Bounds without integrals for a cosh-type well in three-dimensional hyperbolic space

(a) A particle in three-dimensional hyperbolic space of curvature −1 has H = −∇² + V with V = 4 cosh⁴r − 4 sech⁶r (ħ²/2m = 1), where r is the distance from a fixed point. E₀ is its lowest energy. Enclose E₀ between the extremes of local energies.
(b) As in (a), with V = 4 cosh⁴r − 6 sech⁶r.
(c) As in (a), with V = 4 cosh⁴r − 10 sech⁶r.

(a) The ground state has no node, so work among radial states. Here ∇²ψ = ψ″ + 2ψ′ coth r, with weight sinh²r. Put y = sech²r ∈ (0, 1], so that y′ = −2y tanh r, tanh²r = 1 − y and V = 4/y² − 4y³.

The positive function φ = exp(−∫W dr) has the local energy U = Hφ/φ = V + div W − W², where div W = W′ + 2W coth r. Barta's inequality gives E₀ ≥ inf U. If φ has finite energy, its energy is an average of U, so E₀ ≤ sup U too.

With W = (a/y + b) tanh r, U = (4 − a²)/y² + (a² − 2ab + 4a)/y + 2ab − b² − a + 2b + (b² + b)y − 4y³, and inf U is largest near a = 1.80 and b = 2.89. For W = (9/(5y) + 29/10) tanh r,
  div W = 36/(5y) + 4 + 29y/10 and W² = 81/(25y²) + 36/(5y) − 203/100 − 841y/100
  U = 19/(25y²) + 603/100 + 1131y/100 − 4y³
  y²(U − 281/20) = 19/25 − 401y²/50 + 1131y³/100 − 4y⁵ = (y − 3/5)²[(1 − y)(181/100 + 44y/5 + 4y²) + 143/500] + (17/3125 − 3y/2500) ≥ 0
so E₀ ≥ 281/20 = 14.05.

The same form can make sup U small instead. For W = (33/(16y) + 41/16) tanh r,
  div W = 33/(4y) + 49/16 + 41y/16 and W² = 1089/(256y²) + 1617/(256y) − 1025/256 − 1681y/256
  U = −65/(256y²) + 495/(256y) + 1809/256 + 2337y/256 − 4y³
  y²(115/8 − U) = 65/256 − 495y/256 + 1871y²/256 − 2337y³/256 + 4y⁵ = (y − 3/4)²[(y − 1/5)²(38/5 + 4y) + 3919/64000 + 3207y/6400] + (397/8192 − 195y/4096) ≥ 0
so E₀ ≤ 115/8 = 14.375. Here W → ∞ as r → ∞, so φ is normalizable.

With W = (a/y + b + ky²) tanh r, U = (4 − a²)/y² + (a² − 2ab + 4a)/y + 2ab − b² − a + 2b + (−2ak + b² + b)y + (2ak − 2bk − 2k)y² + (2bk + 5k − 4)y³ − k²y⁴ + k²y⁵, and inf U is largest near a = 2.00, b = 2.49 and k = 0.231. For W = (2/y + 63/25 + y²/5) tanh r,
  div W = 8/y + 76/25 + 63y/25 − 2y²/5 + y³ and W² = 4/y² + 152/(25y) − 2331/625 − 3469y/625 + 26y²/125 − 126y³/125 + y⁴/25 − y⁵/25
  U = 48/(25y) + 4231/625 + 5044y/625 − 76y²/125 − 249y³/125 − y⁴/25 + y⁵/25
  y(U − 283/20) = 48/25 − 18451y/2500 + 5044y²/625 − 76y³/125 − 249y⁴/125 − y⁵/25 + y⁶/25 = (1/25)y⁴(y − 1/2)² + (1 − y)[(1001/500)y(y − 2/3)² + (7919/1500)(y − 3/5)² + (243/12500 − 337y/22500)] ≥ 0
so E₀ ≥ 283/20 = 14.15.

So 14.150 ≤ E₀ ≤ 14.375, a gap of 1.6% of the zero-point energy. Numerically (uncertified) E₀ ≈ 14.2143. On the same scale the lower bounds 14.050 and 14.150 miss it by 1.2% and 0.45%, and the upper by 1.1%.

(b) Put y = sech²r ∈ (0, 1], so that y′ = −2y tanh r, tanh²r = 1 − y and V = 4/y² − 6y³.

With W = (a/y + b) tanh r, U = (4 − a²)/y² + (a² − 2ab + 4a)/y + 2ab − b² − a + 2b + (b² + b)y − 6y³, and inf U is largest near a = 1.52 and b = 3.48. For W = (3/(2y) + 7/2) tanh r,
  div W = 6/y + 11/2 + 7y/2 and W² = 9/(4y²) + 33/(4y) + 7/4 − 49y/4
  U = 7/(4y²) − 9/(4y) + 15/4 + 63y/4 − 6y³
  y²(U − 13) = 7/4 − 9y/4 − 37y²/4 + 63y³/4 − 6y⁵ = (1 − y)[(y − 5/8)²(2231/608 + 27y/2 + 6y²) + (169/152)(y − 111/208)²] ≥ 0
so E₀ ≥ 13.

The same form can make sup U small instead. For W = (41/(20y) + 14/5) tanh r,
  div W = 41/(5y) + 71/20 + 14y/5 and W² = 1681/(400y²) + 2911/(400y) − 91/25 − 196y/25
  U = −81/(400y²) + 369/(400y) + 719/100 + 266y/25 − 6y³
  y²(271/20 − U) = 81/400 − 369y/400 + 159y²/25 − 266y³/25 + 6y⁵ = (y − 3/4)²[(y − 1/20)²(48/5 + 6y) + 3891/16000 + 43y/100] + (33/128)(y − 9/20)² ≥ 0
so E₀ ≤ 271/20 = 13.55. Here W → ∞ as r → ∞, so φ is normalizable.

So 13.00 ≤ E₀ ≤ 13.55, a gap of 3.6% of the zero-point energy (15.2). Numerically (uncertified) E₀ ≈ 13.228. On the same scale the lower bound misses it by 1.5%, and the upper by 2.1%.

(c) Put y = sech²r ∈ (0, 1], so that y′ = −2y tanh r, tanh²r = 1 − y and V = 4/y² − 10y³.

With W = (a/y + b) tanh r, U = (4 − a²)/y² + (a² − 2ab + 4a)/y + 2ab − b² − a + 2b + (b² + b)y − 10y³, and inf U is largest near a = 0.952 and b = 4.66. For W = (1/y + 23/5) tanh r,
  div W = 4/y + 41/5 + 23y/5 and W² = 1/y² + 41/(5y) + 299/25 − 529y/25
  U = 3/y² − 21/(5y) − 94/25 + 644y/25 − 10y³
  y²(U − 54/5) = 3 − 21y/5 − 364y²/25 + 644y³/25 − 10y⁵ = (1 − y)[(y − 3/5)²(68/13 + 22y + 10y²) + (588/325)(y − 11/14)²] ≥ 0
so E₀ ≥ 54/5 = 10.8.

The same form can make sup U small instead. For W = (2/y + 7/2) tanh r,
  div W = 8/y + 5 + 7y/2 and W² = 4/y² + 10/y − 7/4 − 49y/4
  U = −2/y + 27/4 + 63y/4 − 10y³
  y(47/4 − U) = 2 + 5y − 63y²/4 + 10y⁴ = (y − 4/5)²(89/40 + 16y + 10y²) + (49/40)(y − 24/35)² ≥ 0
so E₀ ≤ 47/4 = 11.75. Here W → ∞ as r → ∞, so φ is normalizable.

So 10.80 ≤ E₀ ≤ 11.75, a gap of 5.5% of the zero-point energy (17.2). Numerically (uncertified) E₀ ≈ 11.195. On the same scale the lower bound misses it by 2.3%, and the upper by 3.2%.